Two qubits with XX coupling, and two modes with transverse coupling

With Pauli matrices X, Y, Z and untruncated oscillators a and b, in units of a's quantum,
H = 0.5Z₁ + Z₂ − 0.25X₁X₂ + a†a + 1.5b†b + (0.4X₁ + 0.2X₂)(a + a†) + 0.4X₂(b + b†).
Bound the ground energy E from below, by sums of squares and by constraints on the ground state's moments.

Bounds are rounded outwards (lower ones down, upper ones up). Gaps and percentages come from the printed numbers, unless stated otherwise.

H is real and commutes with Z₁Z₂(−1)^(a†a + b†b). A Ritz state with up to 8 quanta gives E ≤ −1.69432791, which is S ≈ 0.174 below the uncoupled level at −1.5207. Dropping the squares A†A with A = 0.4X₁ + 0.2X₂ + a and 1.5A†A with A = (4/15)X₂ + b leaves −23/75 + 0.5Z₁ + Z₂ − 0.41X₁X₂, so E ≥ −1.8617, a gap of 0.96 S.

Any other squares A†A may be dropped too, if what remains acts on the qubits alone. Letting A combine a, a†, b, b† and qubit operators of the same symmetry gives −1.7015, closing 96% of that gap. Further terms in A, the best pair first, with the runners-up in brackets:
Z₁Z₂a and Z₁Z₂a†: −1.6964, 99% closed (in their place, the pair with Z₁a would reach about −1.6964 and that with Y₁Y₂a −1.6976).
Z₂b and Z₂b†: −1.69518, 99% closed (in their place, the pair with Z₁Z₂b would reach about −1.69559 and that with X₁X₂b −1.69562).

Pruned and rounded, such a certificate is H = R + Σ Qᵢⱼvᵢ†vⱼ, with Q positive semidefinite and given by its lower triangle:
v = (X₁, iY₁, X₂, iY₂, a, a†, b, b†),
Q = [0.376; −0.25, 0.213; −0.125, 0.041, 0.589; 0.094, 0, −0.5, 0.455; 0.324, −0.089, 0.144, −0.073, 0.947; 0.076, −0.089, 0.056, −0.073, 0, 0.053; 0.017, −0.008, 0.293, −0.103, −0.021, −0.004, 1.475; −0.017, −0.008, 0.107, −0.103, 0.004, 0.021, 0, 0.025].
Expanding reproduces H's terms with oscillators, for example:
X₁a: 0.324 + 0.076 = 0.4
X₂a: 0.144 + 0.056 = 0.2
X₂b: 0.293 + 0.107 = 0.4
a†a: 0.947 + 0.053 = 1
b†b: 1.475 + 0.025 = 1.5
iY₁a: 0.089 − 0.089 = 0
iY₂a: 0.073 − 0.073 = 0
X₁b: 0.017 − 0.017 = 0
iY₁b: 0.008 − 0.008 = 0
iY₂b: 0.103 − 0.103 = 0
What remains is R = −1.711, so E ≥ −1.711. This short version closes 90% of the first gap.

Allowing every A that is linear in the oscillators is the same as minimizing ⟨H⟩ over moments of degree 2 with all ⟨A†A⟩ ≥ 0, and gives −1.694402. An eigenstate also has ⟨[H, O]⟩ = 0, which that optimum violates. Of the most violated cases, these four gain most, with shares from unrounded bounds:
[H, X₁X₂a²] = −0.4X₁a − 0.8X₂a − 2X₁X₂a² + 2iX₁Y₂a² + iY₁X₂a² has the mean 0.0048. Imposed alone, it closes 2.9% of what is left.
[H, X₁X₂ab] = −0.4(X₁a + X₂b) − 0.2X₁b − 2.5X₁X₂ab + 2iX₁Y₂ab + iY₁X₂ab has the mean −0.0032. Imposed alone, it closes 2.6% of what is left.
[H, X₁X₂b²] = −0.8X₁b − 3X₁X₂b² + 2iX₁Y₂b² + iY₁X₂b² has the mean 0.0031. Imposed alone, it closes 1.1% of what is left.
[H, X₁Z₂a] = −0.4Z₂ − 0.2iX₁Y₂ + 0.5iY₂a − X₁Z₂a + iY₁Z₂a − 0.4i(X₁Y₂a² + X₁Y₂a†a) − 0.8i(X₁Y₂ab + X₁Y₂b†a) has the mean −9.1e-4. Imposed alone, it closes under 1% of what is left.
A ground state has ⟨O†[H, O]⟩ ≥ 0 as well, since O cannot lower its energy. The cases that limit the fourth moments are
O = a²: ⟨0.8X₁a†²a + 0.4X₂a†²a + 2a†²a²⟩ ≤ 0.
O = ab: ⟨0.4(X₂a†b†a + X₁a†b†b) + 0.2X₂a†b†b + 2.5a†b†ab⟩ ≤ 0.
O = b²: ⟨0.8X₂b†²b + 3b†²b²⟩ ≤ 0.

In the table O runs over the products whose commutator fits the degree, and ⟨Oᵢ†[H, Oⱼ]⟩ is a positive matrix.
constraints | moments | lower bound | gap/S | time
degree 2: squares | 65 | −1.694402 | 4.3e-4 | 20 ms
and [H, O] | 65 | −1.694376 | 2.8e-4 | 30 ms
and O†[H, O] | 65 | −1.694373 | 2.6e-4 | 80 ms
degree 4: squares alone | 291 | −1.694402 | 4.3e-4 | 0.2 s
and O†[H, O] for O = a², ab, b² | 291 | −1.69432831 | 2.3e-6 | 0.2 s
and [H, O] | 291 | −1.69432814 | 1.3e-6 | 0.3 s
and O†[H, O] | 291 | −1.69432793* | 1.1e-7 | 0.9 s
*Proved, but the solver was too inaccurate to tell whether these constraints give more.
Squares of degree 4 alone gain nothing, as their quartic terms cannot cancel. The solver's residuals are bounded with the ground state's ‖aᵏψ‖ ≤ 0.6ᵏ and ‖bᵏψ‖ ≤ (4/15)ᵏ, which follow from taking those powers for O. Maximizing ⟨H⟩ under the last row's constraints gives E ≤ −1.6943279 with no trial state.

With ⟨H⟩ held below the Ritz bound, the sixth row encloses these moments of the equal mixture of ground states:
moment | first row's optimum (uncertified) | proved
⟨Z₁⟩ | −0.867 | [−0.8675, −0.8674]
⟨Z₂⟩ | −0.924 | [−0.9237, −0.9236]
⟨X₁X₂⟩ | 0.267 | [0.2674, 0.2675]
⟨X₁a⟩ | −0.269 | [−0.2687, −0.2686]
⟨X₂a⟩ | −0.160 | [−0.1600, −0.1599]
⟨X₂b⟩ | −0.128 | [−0.1280, −0.1279]
⟨a²⟩ | 0.140 | [0.1394, 0.1395]
⟨a†a⟩ | 0.085 | [0.0845, 0.0846]
⟨b†b⟩ | 0.018 | [0.0177, 0.0178]